Temple's bound for H₈⁷⁺ as a piece of the diamond lattice

Nuclei 1–8, each of charge 1, are fixed at (0,1,2), (1,0,1), (1,2,3), (2,1,0), (2,3,2), (3,2,1), (4,1,2) and (4,3,0), in units of 3/√3. An electron in ℝ³, at distances r₁, …, r₈ from them, has H = −½Δ − 1/r₁ − … − 1/r₈ in atomic units. We enclose its ground energy E from a trial function's mean ⟨H⟩ and variance σ².

Bounds are rounded outwards (lower ones down, upper ones up), and gaps come from the printed numbers. Each basis's ⟨H⟩ and Eckart's numerator are rounded up, and ρ and Eckart's denominator down.

The point group Cs makes the sites within {2,3} and {4,5} equivalent. The distances, which the sums use unrounded, are
site | to 1 | to 2 | to 3 | to 4 | to 5 | to 6 | to 7 | to 8 | others' charge/distance, summed | ⟨H⟩ in its 1s orbital
1 | 0 | 3 | 3 | 4.90 | 4.90 | 5.74 | 6.93 | 8.49 | 1.51 | −2.00
2 | 3 | 0 | 4.90 | 3 | 5.74 | 4.90 | 5.74 | 7.55 | 1.56 | −2.05
4 | 4.90 | 3 | 5.74 | 0 | 4.90 | 3 | 4.90 | 4.90 | 1.66 | −2.15
6 | 5.74 | 4.90 | 4.90 | 3 | 3 | 0 | 3 | 3 | 1.92 | −2.40
7 | 6.93 | 5.74 | 5.74 | 4.90 | 4.90 | 3 | 0 | 4.90 | 1.44 | −1.93
8 | 8.49 | 7.55 | 7.55 | 4.90 | 4.90 | 3 | 4.90 | 0 | 1.33 | −1.82

The ground state has no node, so the group leaves it unchanged, and all trial functions below are invariant too. If ρ is at most the next level of that symmetry, then ⟨(H−E)(H−ρ)⟩ ≥ 0, so E ≥ ⟨H⟩ − σ²/(ρ − ⟨H⟩) once ⟨H⟩ < ρ. Birman–Schwinger with N Sturmian shells on each of the 8 sites and a bounded tail certifies these floors under the first three such levels:
N | lowest | second | third | time
2 | −5.56 | −5.56 | −5.56 | 20 ms
4 | −2.99 | −2.95 | −2.92 | 50 ms
6 | −2.55 | −2.38 | −2.26 | 0.2 s
8 | −2.49 | −2.27 | −2.11 | 0.8 s
9 | −2.472 | −2.252 | −2.088 | 2.0 s
So take ρ = −2.26.

As a first trial function u, add up
e^(−0.8rᵢ²) for i = 2,3;
3e^(−0.8rᵢ²) for i = 4,5;
4e^(−0.1r₆²) + 10e^(−0.8r₆²);
−e^(−0.1r₇²) + e^(−0.8r₇²);
−e^(−0.1r₈²) + e^(−0.8r₈²).
With T = −½Δ and V = T − H, normalized u has ⟨T⟩ = 0.439, ⟨V⟩ = 2.828, ‖Tu‖² = 0.621, 2⟨Tu,Vu⟩ = 3.297 and ⟨V²⟩ = 8.766. So ⟨H⟩ is in [−2.389, −2.388] and σ² = ‖Hu‖² − ⟨H⟩² ≈ 0.621 − 3.297 + 8.766 − 5.707, from unrounded integrals, is at most 0.384, which gives E ≥ −2.389 − 0.384/0.128 ≥ −5.39.

Now give each site Gaussians with exponents 0.02×2.5ʲ, j = 0–31 for s, 1–10 for p, 1–6 for d and 2–4 for f, and keep their combinations of that symmetry; the interval integrals take 27 s. Temple uses the Ritz vector, and Lehmann's bound is Temple's maximized over the basis, which grows in j or in angular momentum, whichever gives the smaller σ². The split is the percentage of σ² within 0.12 of a site, from 0.12 to 1.2, and beyond 1.2 (uncertified).
basis | size | ⟨H⟩ | σ² ≤ | split | Temple | Lehmann | its gap/(−E)
s, j≤3 | 24 | −2.378 | 0.293 | 34/53/13 | −4.87 | −4.69 | 94%
s, j≤6 | 42 | −2.434 | 0.224 | 79/15/6 | −3.73 | −3.52 | 44%
s, j≤10 | 66 | −2.435 | 0.0602 | 69/10/21 | −2.78 | −2.76 | 13%
s, j≤15 | 96 | −2.435 | 0.0227 | 20/25/55 | −2.57 | −2.55 | 4.7%
sp, j≤15 | 236 | −2.4537 | 0.00650 | 63/7/30 | −2.488 | −2.485 | 1.3%
sp, j≤20 | 266 | −2.4537 | 0.00284 | 15/17/68 | −2.469 | −2.466 | 0.50%
spd, j≤20 | 398 | −2.45478 | 0.000760 | 55/11/34 | −2.4587 | −2.4584 | 0.15%
spd, j≤25 | 428 | −2.45478 | 0.000399 | 14/22/64 | −2.4569 | −2.4565 | 0.070%
spdf, j≤25 | 518 | −2.454863 | 7.02×10⁻⁵ | 64/12/24 | −2.45523 | −2.45519 | 0.013%
spdf, j≤31 | 554 | −2.454863 | 3.10×10⁻⁵ | 17/27/56 | −2.45503 | −2.45499 | 0.0052%
In the last row Temple's bound is 3.10×10⁻⁵/0.195 ≈ 0.00016 under ⟨H⟩, and beats the Sturmian floor −2.472.

Raising the top exponent from 4.9 to 191 divides σ² by 3.7 and lifts Temple's bound by 0.95, while the unrounded ⟨H⟩ moves by 0.002. A missing cusp costs variance in proportion to (charge × ψ)² at the site. The best ψ has |ψ| = 0.029 at {1}, |ψ| = 0.052 at {2,3}, |ψ| = 0.16 at {4,5}, |ψ| = 0.50 at {6}, |ψ| = 0.071 at {7} and |ψ| = 0.046 at {8}, which, counting every site, predicts shares of <1%, 2%, 16%, 79%, 2% and 1%; within 0.12 of the sites, the row s, j≤6 has <1%, 1%, 13%, 83%, 2% and 1%.

Leaving out some of the 554 functions moves the two unrounded bounds as follows:
left out | ⟨H⟩ rises by | Lehmann falls by
j>10 | 7.6×10⁻⁶ | 0.17
exponents up to 0.05 | 4.2×10⁻⁷ | 6.9×10⁻⁶
p | 0.0011 | 0.016
d | 0.00028 | 0.0033
f | 8.2×10⁻⁵ | 0.0013
those on {1} | 0.00017 | 0.00046
those on {2,3} | 0.0010 | 0.0019
those on {4,5} | 0.0098 | 0.039
those on {6} | 0.047 | 0.17
those on {7} | 0.00097 | 0.0075
those on {8} | 0.00041 | 0.0041

The second level's floor from N = 4, −2.95, is under E itself and can't serve as ρ. With ρ = −2.38 from N = 6, Temple's last gap would be 0.00041 in place of 0.00016. Lehmann's method with two levels under ρ = −2.09 gives E ≥ −2.45493. Its floor for the second level of this symmetry, with the second Ritz value, puts that level in [−2.22558, −2.22525], which is [0.22928, 0.22968] above E. By Eckart's inequality, at most (⟨H⟩ − E)/(ρ − E) ≤ 6.7×10⁻⁵/0.194 ≤ 0.00035 of the last Ritz vector's squared norm lies outside the true state. Altogether −2.45493 ≤ E ≤ −2.454863.